Quantum free energy of scalar vibrations on a two-dimensional net with coordination 4 and 5 at T = 1/4

The infinite net has sites A, B and C in each cell (r₁,r₂). The bonds are A–B, A–B(1,0), A–C, A–C(1,−1), B–B(0,1), B–C, C–C(0,1) and their translates, where a bare letter means cell 0. Each site has one displacement u, with mass 1. Bonds have energy ½κ(u − u′)², with κ = 1 on every bond. With ħ and Boltzmann's constant 1, bound W, the excess of the quantum over the classical free energy per mode.

Bounds are rounded outwards (lower ones down, upper ones up), and the gaps between them come from the printed numbers.

W is the mean of g = T ln(sinh y/y), y = 2√x, over the eigenvalues x = ω² of D, the matrix of force constants. As a sum of T ln(1 + x/ν²) over Matsubara frequencies ν, g(x) has derivatives of alternating sign. The absolute entries of D map the site weights (3, 4, 4) to (28, 38, 38), at most 19/2 times as much, so x ≤ 19/2.

Summing the squares in a row of Dᵏ gives the diagonal of D²ᵏ.
At A, D²: 4² + 4×1² = 20; D⁴: 20² + 2×9² + 2×8² + 2×2² + 10×1² = 708; D⁶: 114² + 2×71² + 2×55² + 2×27² + 2×14² + 2×12² + 6×11² + 2×5² + 2×3² + 18×1² = 32078.
At B and C, D²: 5² + 5×1² = 30; D⁴: 30² + 2×10² + 2×9² + 8² + 3² + 2×2² + 9×1² = 1352; D⁶: 196² + 2×86² + 74² + 71² + 55² + 42² + 28² + 27² + 2×15² + 14² + 4×13² + 12² + 11² + 5² + 6×3² + 4×2² + 9×1² = 71718.

For k = 0, 1, …, the moments mₖ = ⟨xᵏ⟩ begin 1, 14/3, 80/3, 506/3, 3412/3, 24064/3, 175514/3, 1313956/3. The means of (19/2 − x)xᵏ begin 29/6, 53/3, 254/3, 465, 8350/3, 17698.

A Gauss, Radau or Lobatto rule replaces the spectrum by a few weighted nodes with the same moments up to order K, fixing none, one or both ends of x's range as nodes. The others are the roots of a polynomial that is orthogonal under the weight which vanishes at those ends. The rule integrates a Hermite interpolant of g, whose remainder has one sign, so rules with a node at 0 give lower bounds and the others upper bounds.
K = 1: Lobatto gives (29/57) g(0) + (28/57) g(19/2), so W ≥ 0.448.
   Gauss gives g(14/3), so W ≤ 0.541.
K = 2: Radau gives (11/60) g(0) + (49/60) g(40/7), so W ≥ 0.515.
   Radau gives (841/1017) g(106/29) + (176/1017) g(19/2) ≈ 0.370 + 0.158, so W ≤ 0.528.
K = 3: Lobatto gives (46/381) g(0) + 0.7831 g(254/53) + (48/499) g(19/2) ≈ 0 + 0.4323 + 0.0878, so W ≥ 0.5201.
   Gauss, from the roots of 22x² − 199x + 342, gives 0.4675 g(2.307) + 0.5325 g(6.738) ≈ 0.1439 + 0.3796, so W ≤ 0.5235.
K = 4: Radau, from the roots of 171x² − 1822x + 4231, gives 0.06815 g(0) + 0.543967 g(3.41976) + 0.3879 g(7.235) ≈ 0 + 0.23075 + 0.29129, so W ≥ 0.52204.
   Radau, from the roots of 1748x² − 13531x + 18838, gives 0.347718 g(1.82023) + 0.604277 g(5.92062) + 0.048005 g(19/2) ≈ 0.087625 + 0.391404 + 0.043834, so W ≤ 0.52287.
K = 5: Lobatto, from the roots of 9419x² − 88220x + 174875, gives 0.05065 g(0) + 0.438408 g(2.84866) + 0.481519 g(6.51751) + 0.029419 g(19/2) ≈ 0 + 0.160535 + 0.334933 + 0.026863, so W ≥ 0.52233.
   Gauss, from the roots of 865x³ − 11736x² + 44192x − 39166, gives 0.220187 g(1.28079) + 0.521252 g(4.59764) + 0.25856 g(7.6892) ≈ 0.040874 + 0.278761 + 0.202948, so W ≤ 0.52259.
K = 6: Radau, from the roots of 19583x³ − 302229x² + 1389746x − 1790643, gives 0.03440235 g(0) + 0.3041711 g(2.16425) + 0.4735994 g(5.30524) + 0.1878271 g(7.96375) ≈ 0 + 0.088754 + 0.282488 + 0.151213, so W ≥ 0.522455.
   Radau, from the roots of 504907x³ − 6103472x² + 20013414x − 14812022, gives 0.170051 g(1.04354) + 0.4589751 g(3.978183) + 0.35379398 g(7.0665880) + 0.01717985 g(19/2) ≈ 0.0262952 + 0.2193932 + 0.2611533 + 0.0156872, so W ≤ 0.522529.

Gaps are relative to the last row's midpoint, W ≈ 0.522, and K = 9 is skipped.
K | W ≥ | W ≤ | gap/W
6 | 0.522455 | 0.522529 | 0.014%
7 | 0.522474 | 0.522499 | 0.0048%
8 | 0.5224868 | 0.5224938 | 0.0013%
10 | 0.52248975 | 0.52249045 | 0.00013%
11 | 0.52248993 | 0.52249018 | 4.8×10⁻⁵%
These rules and 20 exact moments took 0.06 s. The Wigner–Kirkwood series begins 7/9 − 16/27 + 8096/8505 − 27296/14175 ≈ −0.7885, with growing terms from the second on. Over a range of T, K = 8 gives:
T | W ≥ | W ≤
1 | 0.186011 | 0.186012
1/2 | 0.334871 | 0.334872
1/4 | 0.522486 | 0.522494
1/8 | 0.69514 | 0.69536
1/16 | 0.82368 | 0.82458

Doubling the mass of every A changes the moments to 1, 4, 64/3, 129, 2510/3, …, and K = 11 then gives 0.45711188 ≤ W′ ≤ 0.45711211. The reduced isotopic partition-function ratio r per A has ln r = 3(W − W′)/T, so 0.7845338 ≤ ln r ≤ 0.7845396, where Bigeleisen and Mayer's first-order formula gives 1.33.